A quantum dot of 18 unit cubes in three layers

Layer 1:
A B ·
C D ·
E · ·

Layer 2:
F G ·
H I ·
J K L

Layer 3:
· · ·
M N O
P Q R

Layers are stacked along z, with x to the right and y up the page. Bound the lowest eigenvalue λ of the continuum −∇² in the union of A to R, with ψ = 0 on its surface. Where is the coarse lower bound's slack?

Bounds are rounded outwards (lower ones down, upper ones up). Gaps come from the printed bounds.

Enlarging the dot lowers λ, so the enclosing 3×3×3 box gives λ ≥ π²(1/9 + 1/9 + 1/9) ≥ 3.289. The ball of the same volume 18, with a radius just under 1.6258, lies lower too (Faber–Krahn), so λ ≥ π²/1.6258² ≥ 3.733. Along a wall-to-wall chord of length ℓ, the kinetic energy is at least π²/ℓ² per unit probability. Summed over the axis-parallel chords through a point, 1/ℓ² is 1/9 + 1/9 + 1/9 = 1/3 in J; 1/9 + 1/9 + 1/4 = 17/36 in C, H, I, K, M, N and P; 1/9 + 1/4 + 1/4 = 11/18 in A, D, F, G, Q and R; 1/4 + 1/4 + 1/4 = 3/4 in B; 1/9 + 1/9 + 1 = 11/9 in E; 1/9 + 1/4 + 1 = 49/36 in L and O. So λ ≥ π²/3 ≥ 3.289.

A plane section, which costs at least its own lowest level (certified separately), can replace two of the chords. Each cube then pays for its section and for the chord normal to it.

normal | sections and their lower bounds | a cheapest cube | λ ≥
x | ACEFHJMP 2.72; BDGIKNQ 3.68; LOR 9.58 | J: 2.72 + π²/9 | 3.81
y | CDHIMNO, EJKLPQR 3.47; ABFG 4.93 | C: 3.47 + π²/9 | 4.56
z | FGHIJKL 3.47; MNOPQR 3.56; ABCDE 4.69 | H: 3.47 + π²/9 | 4.56

The inscribed 2×2×2 box ABCDFGHI gives λ ≤ 3π²/4 ≤ 7.403. A better trial state mixes the normalized ground states of four boxes, each extended by zero: u₁ on ABCDFGHI (2×2×2, level 7.403), u₂ on HIJKMNPQ (2×2×2, level 7.403), u₃ on ACEFHJ (1×3×2, level 13.44) and u₄ on CEHJMP (1×2×3, level 13.44). Where they overlap, (∫uᵢuⱼ, ∫∇uᵢ·∇uⱼ) is (0.101, −0.250) for u₁u₂; (0.486, 2.94) for u₁u₃ and u₂u₄; (0.154, 0.170) for u₁u₄ and u₂u₃; (0.656, 7.92) for u₃u₄. These are rounded to the safe side, and ψ = 10u₁ + 10u₂ + u₃ + u₄ has ∫ψ² ≥ 249.112 and ∫|∇ψ|² ≤ 1597.72, so λ ≤ 6.414.

Hersch's method gives each shared face its own number p, and adds p∫ψ² over that face to the energy on one side and −p∫ψ² on the other, which changes nothing in total. Each cube then separates into intervals with these Robin coefficients at their ends (∞ at walls), and λ is at least the lowest cube's level. The table gives each interval's two coefficients and its ground state, with rounded constants and coordinates measured within the cube, and adds up the exact levels, each rounded down.

cube | x ends: ground state | y | z | level ≥
A | (∞, 0): sin(πx/2) | (−0.5, ∞): sin(1.17(1−y)) | (∞, −0.4): sin(1.26z) | 2.46 + 1.35 + 1.59 = 5.40
B | (0, ∞): cos(πx/2) | (−0.5, ∞): sin(1.17(1−y)) | (∞, −0.4): sin(1.26z) | 2.46 + 1.35 + 1.59 = 5.40
C | (∞, 0.4): sin(1.79x) | (1.5, 0.5): cos(1.25y − 0.87) | (∞, −0.8): sin(0.759z) | 3.20 + 1.57 + 0.57 = 5.34
D | (−0.4, ∞): sin(1.26(1−x)) | (∞, 0.5): sin(1.84y) | (∞, −0.9): sin(0.542z) | 1.59 + 3.37 + 0.29 = 5.25
E | (∞, ∞): sin(πx) | (∞, −1.5): sinh(1.29y) | (∞, −1.8): sinh(1.68z) | 9.86 − 1.66 − 2.82 = 5.38
F | (∞, 0): sin(πx/2) | (−1.1, ∞): sinh(0.553(1−y)) | (0.4, ∞): sin(1.79(1−z)) | 2.46 − 0.31 + 3.20 = 5.35
G | (0, ∞): cos(πx/2) | (−1.1, ∞): sinh(0.553(1−y)) | (0.4, ∞): sin(1.79(1−z)) | 2.46 − 0.31 + 3.20 = 5.35
H | (∞, −0.1): sin(1.50x) | (0.7, 1.1): cos(1.24y − 0.51) | (0.8, 0.9): cos(1.22z − 0.58) | 2.26 + 1.53 + 1.48 = 5.27
I | (0.1, ∞): sin(1.63(1−x)) | (0.5, 1.1): cos(1.16y − 0.41) | (0.9, 0.6): cos(1.15z − 0.67) | 2.66 + 1.35 + 1.31 = 5.32
J | (∞, 0.2): sin(1.69x) | (∞, −0.7): sin(0.921y) | (1.8, 0.4): cos(1.26z − 0.96) | 2.85 + 0.84 + 1.59 = 5.28
K | (−0.2, 2.3): sin(0.969(1−x) + 0.40) | (∞, −0.5): sin(1.17y) | (∞, 0.3): sin(1.74z) | 0.93 + 1.35 + 3.03 = 5.31
L | (−2.3, ∞): sinh(2.25(1−x)) | (∞, ∞): sin(πy) | (∞, −0.7): sin(0.921z) | −5.06 + 9.86 + 0.84 = 5.64
M | (∞, −0.2): sin(1.43x) | (0.3, ∞): sin(1.74(1−y)) | (−0.9, ∞): sin(0.542(1−z)) | 2.05 + 3.03 + 0.29 = 5.37
N | (0.2, 2.3): sin(1.24(1−x) + 0.49) | (0.1, ∞): sin(1.63(1−y)) | (−0.6, ∞): sin(1.05(1−z)) | 1.53 + 2.66 + 1.10 = 5.29
O | (−2.3, ∞): sinh(2.25(1−x)) | (−0.7, ∞): sin(0.921(1−y)) | (∞, ∞): sin(πz) | −5.06 + 0.84 + 9.86 = 5.64
P | (∞, −0.2): sin(1.43x) | (∞, −0.3): sin(1.35y) | (−0.4, ∞): sin(1.26(1−z)) | 2.05 + 1.82 + 1.59 = 5.46
Q | (0.2, 1.6): cos(1.13x − 0.18) | (∞, −0.1): sin(1.50y) | (−0.3, ∞): sin(1.35(1−z)) | 1.27 + 2.26 + 1.82 = 5.35
R | (−1.6, ∞): sinh(1.43(1−x)) | (∞, 0.7): sin(1.92y) | (0.7, ∞): sin(1.92(1−z)) | −2.04 + 3.68 + 3.68 = 5.32

Hence λ ≥ 5.25, set by D, which beats the planes' 4.56. Subdividing tightens this. Each row below uses the optimal p on its grid for the lower bound, and Rayleigh–Ritz with piecewise triquadratic functions for the upper one. Graded parts grow as 1:3:5 from both ends.

parts per side | numbers p | functions | lower | upper | gap/upper | time
1 | 30 | 65 | 5.34 | 5.94 | 10% | 10 ms
2 equal | 336 | 803 | 5.54 | 5.86 | 5.5% | 60 ms
4 equal | 3072 | 7751 | 5.67 | 5.83 | 2.7% | 0.7 s
4 graded | 3072 | 7751 | 5.70 | 5.82 | 2.1% | 0.9 s
6 graded | 10800 | 27755 | 5.751 | 5.807 | 0.96% | 8.3 s

With undivided cubes, the best p makes all 18 levels equal, and their Lagrange multipliers act as probabilities. On the best trial state the 18 inequalities have a total slack of 5.807 − 5.34 ≈ 0.47. The shares, uncertified, are:

cube | multiplier | trial probability | slack
H | 19.1% | 19.9% | 19.2%
I | 20.0% | 19.1% | 33.1%
K | 7.8% | 7.3% | 9.3%
J | 6.7% | 7.2% | 6.9%
N | 7.0% | 6.6% | 7.8%
C | 5.8% | 5.9% | 5.8%
Q | 6.1% | 5.7% | 2.2%
M | 4.5% | 5.1% | 2.1%
D | 4.5% | 4.5% | 3.9%
F | 3.8% | 4.0% | 2.1%
G | 3.8% | 4.0% | 2.3%
P | 3.3% | 3.9% | 0.1%
A | 2.6% | 2.8% | 0.1%
B | 2.8% | 2.7% | 0.1%
E | 0.7% | 0.5% | 2.1%
R | 0.7% | 0.4% | 1.0%
L | 0.4% | 0.2% | 1.0%
O | 0.4% | 0.2% | 0.9%